A two-dimensional donor with Rashba and Dresselhaus couplings, in an in-plane Zeeman field

In effective atomic units, H = ½p² + 1.25σ_xp_y − 1.75σ_yp_x − ½σ_x − 1/r, with Pauli matrices σ. The Rashba and Dresselhaus constants are 1.5 and −0.25, with x along [110]. Enclose E, the lowest level with even parity under x → −x combined with σ_x, in the 2D continuum.

Bounds, including intermediate ones, are rounded outwards (lower ones down, upper ones up). Gaps and percentages come from the printed numbers.

Without the attraction, H₀ has the lowest band ½p² − √((1.25p_y − 0.5)² + (1.75p_x)²). At its minimum the spin makes an angle with the field whose cosine is 1/3, and the energy is E₀ = −1.75²/2 − 0.5²/3 = −155/96. Below, a label (m, spin) stands for its normalized projection on the mirror sector, so that m = 0 with ↑ has the spinor (|↑⟩ + |↓⟩)/√2.

Absorbing the coupling into a matrix gauge field costs at most (1.5625 + 3.0625)/2, so the diamagnetic inequality gives E ≥ −2 − 2.3125 − 0.5 = −4.8125. Giving 0.265p² to the attraction puts its lowest level in this sector, n = 1/2, at −2/0.53. Then the band of H₀ − 0.265p² starts at −1.75²/0.94 − 0.47·0.5²/3 ≥ −3.298. Together, E ≥ −7.072. From above, the trial function e^(−λr) with n, m, spin = 1/2, 0, ↑ has ⟨H⟩ = 0.5λ² − 2λ − 0.5, and λ = 2 gives E ≤ −2.5.

To prove E ≥ ε, show that H − ε has no negative eigenvalue. For a share t of the kinetic energy, write H − ε = [t(p² + λ²)/2 − 1/r] + W. The bracket is diagonal in the Sturmians, which are Coulomb functions with the common exponent λ and ⟨1/r⟩ = 1. Its entries are tλn − 1, with n = radial nodes + |m| + ½, so only the first few are negative. If W ≥ 0, then W ≥ WP(PWP)⁻¹PW for any projector P (Aronszajn), and with P on a few Sturmians that leaves a finite matrix. For one function φ, with w = ⟨s, Wφ⟩ on each Sturmian s, the determinant changes sign, so that one negative eigenvalue is lifted, if ⟨φ, Wφ⟩ + Σw²/(tλn − 1) < 0. Sturmians left out of a table have w = 0.

Take t = 0.45, λ = 3 and ε = −4.86. Then the band of H₀ − 0.225p² starts at −1.75²/1.1 − 0.55·0.5²/3 ≥ −2.82993. That is at least ε + tλ²/2 = −2.835, so W ≥ 0. For the single Sturmian φ with n, m, spin = 1/2, 0, ↑,
  Wφ = [0.825/r + 0.36 + 1.25σ_xp_y − 1.75σ_yp_x − ½σ_x]φ.
The table has each operator's element between s and φ at λ = 1. By scaling, w is their sum with the weights 0.36/3 = 0.12, 1.25, −1.75 and −0.5/3 ≈ −0.16667, plus 0.825 for s = φ.
s (n, m, spin) | overlap | σ_xp_y | σ_yp_x | σ_x | w | tλn − 1 | w²/(tλn − 1)
1/2, 0, ↑ | 1/2 | 0 | 0 | 1/2 | 0.8017 | −0.325 | −1.978
3/2, 0, ↑ | −1/2 | 0 | 0 | −1/2 | 0.02334 | 1.025 | 5.3e-4
3/2, 1, ↑ | 0 | √2/4 | √2/4 | 0 | −0.1768 | 1.025 | 0.03050
3/2, 1, ↓ | 0 | √2/4 | −√2/4 | 0 | 1.061 | 1.025 | 1.098
The last column and ⟨φ, Wφ⟩ = 0.8017 add up to −0.047 < 0. That lifts the bracket's only negative entry, so E ≥ −4.86.

A mixture φ = Σ c·s does better, at t = 0.38, λ = 3 and ε = −4.35. Then the band of H₀ − 0.19p² starts at −1.75²/1.24 − 0.62·0.5²/3 ≥ −2.52143. That covers ε + tλ²/2 = −2.64. With ⟨X⟩ for ⟨s, Xφ⟩ at λ = 3,
  w = ⟨s, Wφ⟩ = 1.86·n·c − 0.15⟨1⟩ + 1.25⟨σ_xp_y⟩ − 1.75⟨σ_yp_x⟩ − 0.5⟨σ_x⟩.
s (n, m, spin) | c | ⟨1⟩ | ⟨σ_xp_y⟩ | ⟨σ_yp_x⟩ | ⟨σ_x⟩ | w | tλn − 1 | w²/(tλn − 1)
1/2, 0, ↑ | 20 | 3.500 | −1.768 | 2.475 | 3.500 | 9.784 | −0.43 | −222.6
3/2, 0, ↑ | −1 | −3.500 | 0 | 0 | −3.500 | −0.5150 | 0.71 | 0.37
3/2, 1, ↑ | 1 | 0.50000 | 7.4246 | 7.4246 | −3.0000 | 0.5027 | 0.71 | 0.36
3/2, 1, ↓ | −6 | −3.0000 | 7.4246 | −7.4246 | 0.50000 | 5.734 | 0.71 | 46.31
5/2, 0, ↑ | −1 | −0.5000 | 1.768 | −2.475 | −0.5000 | 2.216 | 1.85 | 2.654
5/2, 1, ↑ | 0 | −0.2887 | −0.6124 | −0.6124 | 1.732 | −0.5165 | 1.85 | 0.14
5/2, 1, ↓ | 0 | 1.732 | −0.6124 | 0.6124 | −0.2887 | −1.953 | 1.85 | 2.062
5/2, 2, ↑ | 0 | 0 | −5.196 | −5.196 | 0 | 2.598 | 1.85 | 3.648
5/2, 2, ↓ | 0 | 0 | 0.8660 | −0.8660 | 0 | 2.598 | 1.85 | 3.648
7/2, 0, ↑ | 0 | 0.5000 | 0 | 0 | 0.5000 | −0.3250 | 2.99 | 0.035
7/2, 1, ↑ | 0 | 0 | −0.8660 | −0.8660 | 0 | 0.4330 | 2.99 | 0.063
7/2, 1, ↓ | 0 | 0 | −0.8660 | 0.8660 | 0 | −2.598 | 2.99 | 2.257
Here Σ cw = 160.1 and the last column sums to −161.1. Their total is negative, so E ≥ −4.35.

Now P takes all Sturmians with n ≤ N. The upper bound is Rayleigh–Ritz's in the same shells, with its own λ, and both are checked in interval arithmetic.
N | functions | λ | t | lower | upper | gap/binding | seconds, given λ
1/2 | 1 | 3 | 0.45 | −4.86 | −2.5 | 0.90 | 0.01
3/2 | 4 | 2.9 | 0.4 | −4.331 | −4.10 | 0.088 | 0.009
5/2 | 9 | 2.9 | 0.39 | −4.256 | −4.218 | 0.014 | 0.009
9/2 | 25 | 2.9 | 0.39 | −4.24245 | −4.24192 | 2.0e-4 | 0.01
13/2 | 49 | 2.9 | 0.39 | −4.2422746 | −4.2422674 | 2.7e-6 | 0.01
19/2 | 100 | 2.9 | 0.39 | −4.2422722331 | −4.2422722235 | 3.7e-9 | 0.02
The binding energy obeys 2.6276888901 ≤ E₀ − E ≤ 2.6276888998, and relative gaps use its lower end. The earlier lower bounds fall short of the best upper one by 22% (diamagnetic inequality), 108% (shared kinetic energy), 24% (one-function projection) and 4.1% (mixture).

Perturbation theory from −2 adds −0.5 at first order, and −2.3125 (|m| = 1) at second order. Its total, −4.813, is below the best lower bound by 22% of the binding energy.

Keeping only the lowest angular momenta, at N = 9/2 and the same λ, with t searched afresh:
max abs(m) | its weight in ψ at N = 19/2 (uncertified) | lower | upper
0 | 0.7410 | −4.83 | −2.4
1 | 0.2508 | −4.267 | −4.211
2 | 0.0067 | −4.2451 | −4.2347
3 | 0.0014 | −4.24252 | −4.24183

The best Ritz function's moments (uncertified), with the first trial's in brackets, are ⟨1/r⟩ ≈ 4.51 (4.00), ⟨r⟩ ≈ 0.425 (0.500), ⟨σ_xp_y⟩ ≈ −0.820 (0), ⟨σ_yp_x⟩ ≈ 1.30 (0) and ⟨σ_x⟩ ≈ 0.683 (1.00).

Other levels, bounded the same way:
sector | level | lower | upper | level − E ≥ | ≤
odd mirror parity | 1 | −3.6861 | −3.6860 | 0.5561 | 0.5563

Varying the Zeeman field:
Zeeman field | E₀ | binding at least | at most
0 | −49/32 | 2.3969 | 2.3970
0.25 | −149/96 | 2.5258 | 2.5259
0.5 | −155/96 | 2.6276 | 2.6277
1 | −179/96 | 2.7403 | 2.7404
2 | −89/32 | 2.6376 | 2.6379
So the binding energy isn't monotonic in it.